A two-dimensional donor in a magnetic field: moment bounds

In effective atomic units H = ½(p + A)² − 1/r in the continuum plane, with A_φ = 2r and no spin. Enclose E, the lowest level that goes as e^(imφ) with m = 0.

Bounds are rounded outwards (lower ones down, upper ones up). Gaps and percentages come from the printed numbers.

The radial potential is −1/r + 2r². Without the charge, the lowest radial function is g = exp(−r²), at 2. Write E = 2 − b. Then b > 0, and dropping the r² term gives b ≤ 4.

The true radial function ψ is positive, so μⱼ = ∫rʲgψ dr are moments of a positive measure. Testing the equation against rʲg gives (b + 2j)μⱼ₊₁ = μⱼ + ½j²μⱼ₋₁. From μ₀ = 1,
  μ₁ = 1/b
  μ₂ = (μ₁ + ½μ₀)/(b + 2) = (2 + b)/[2b(2 + b)]
  μ₃ = (μ₂ + 2μ₁)/(b + 4) = (10 + 5b)/[2b(2 + b)(4 + b)]
  μ₄ = (μ₃ + (9/2)μ₂)/(b + 6) = (92 + 64b + 9b²)/[4b(2 + b)(4 + b)(6 + b)]
  μ₅ = (μ₄ + 8μ₃)/(b + 8) = (1052 + 704b + 89b²)/[4b(2 + b)(4 + b)(6 + b)(8 + b)]
  μ₆ = (μ₅ + (25/2)μ₄)/(b + 10) = (20504 + 16508b + 3578b² + 225b³)/[8b(2 + b)(4 + b)(6 + b)(8 + b)(10 + b)]

So every Hankel determinant of the moments is positive. Each is cleared of positive factors here, and solved within the interval left so far.
  μ₀μ₂ − μ₁²: −2 + b > 0, so b ≥ 2.0000.
  μ₁μ₃ − μ₂²: 6 − b > 0, which gains nothing at this precision.
  3×3, from μ₀ to μ₄: 4 − 36b + 5b² + 2b³ > 0, so b ≥ 3.0993.
  3×3, from μ₁ to μ₅: 6088 + 2996b − 226b² − 213b³ − 20b⁴ > 0, so b ≤ 3.6595.
  4×4, from μ₀ to μ₆: 2358848 + 1125568b − 607664b² − 440832b³ − 44308b⁴ + 21804b⁵ + 6519b⁶ + 666b⁷ + 24b⁸ > 0, so b ≥ 3.4117.

To illustrate, take b a little off the final result. At b = 3.49, μ₁ to μ₇ are 0.286533, 0.143266, 0.0956385, 0.0780124, 0.0733786, 0.0777267 and 0.0902868, and the matrix from μ₁ has pivots 0.287, 0.0240, 0.00348 and −7.1e-4. So that is excluded.

Exact root isolation continues this, with abs(b) taken at the last upper bound:
last moment | degree in b | b ≥ | b ≤ | gap/abs(b) | seconds
μ₂ | 1 | 2.0 | 4.0 | 0.58 | <0.001
μ₃ | 1 | 2.0 | 4.0 | 0.58 | <0.001
μ₄ | 3 | 3.09 | 4.00 | 0.26 | <0.001
μ₅ | 4 | 3.09 | 3.66 | 0.16 | 0.001
μ₆ | 8 | 3.41 | 3.66 | 0.072 | 0.004
μ₇ | 10 | 3.411 | 3.479 | 0.020 | 0.005
μ₈ | 15 | 3.454 | 3.479 | 0.0072 | 0.009
μ₉ | 17 | 3.4546 | 3.4614 | 0.0020 | 0.01
μ₁₀ | 24 | 3.4591 | 3.4614 | 6.6e-4 | 0.03
μ₁₁ | 27 | 3.45912 | 3.45974 | 1.8e-4 | 0.03
μ₁₂ | 35 | 3.45954 | 3.45974 | 5.8e-5 | 0.07
μ₁₃ | 38 | 3.459546 | 3.459601 | 1.6e-5 | 0.09
μ₁₄ | 48 | 3.459583 | 3.459601 | 5.2e-6 | 0.2
So −1.459601 ≤ E ≤ −1.459583. First-order theory gives b ≈ √2·Γ(1/2)/Γ(1) ≈ 2.507, which understates the binding by 28%.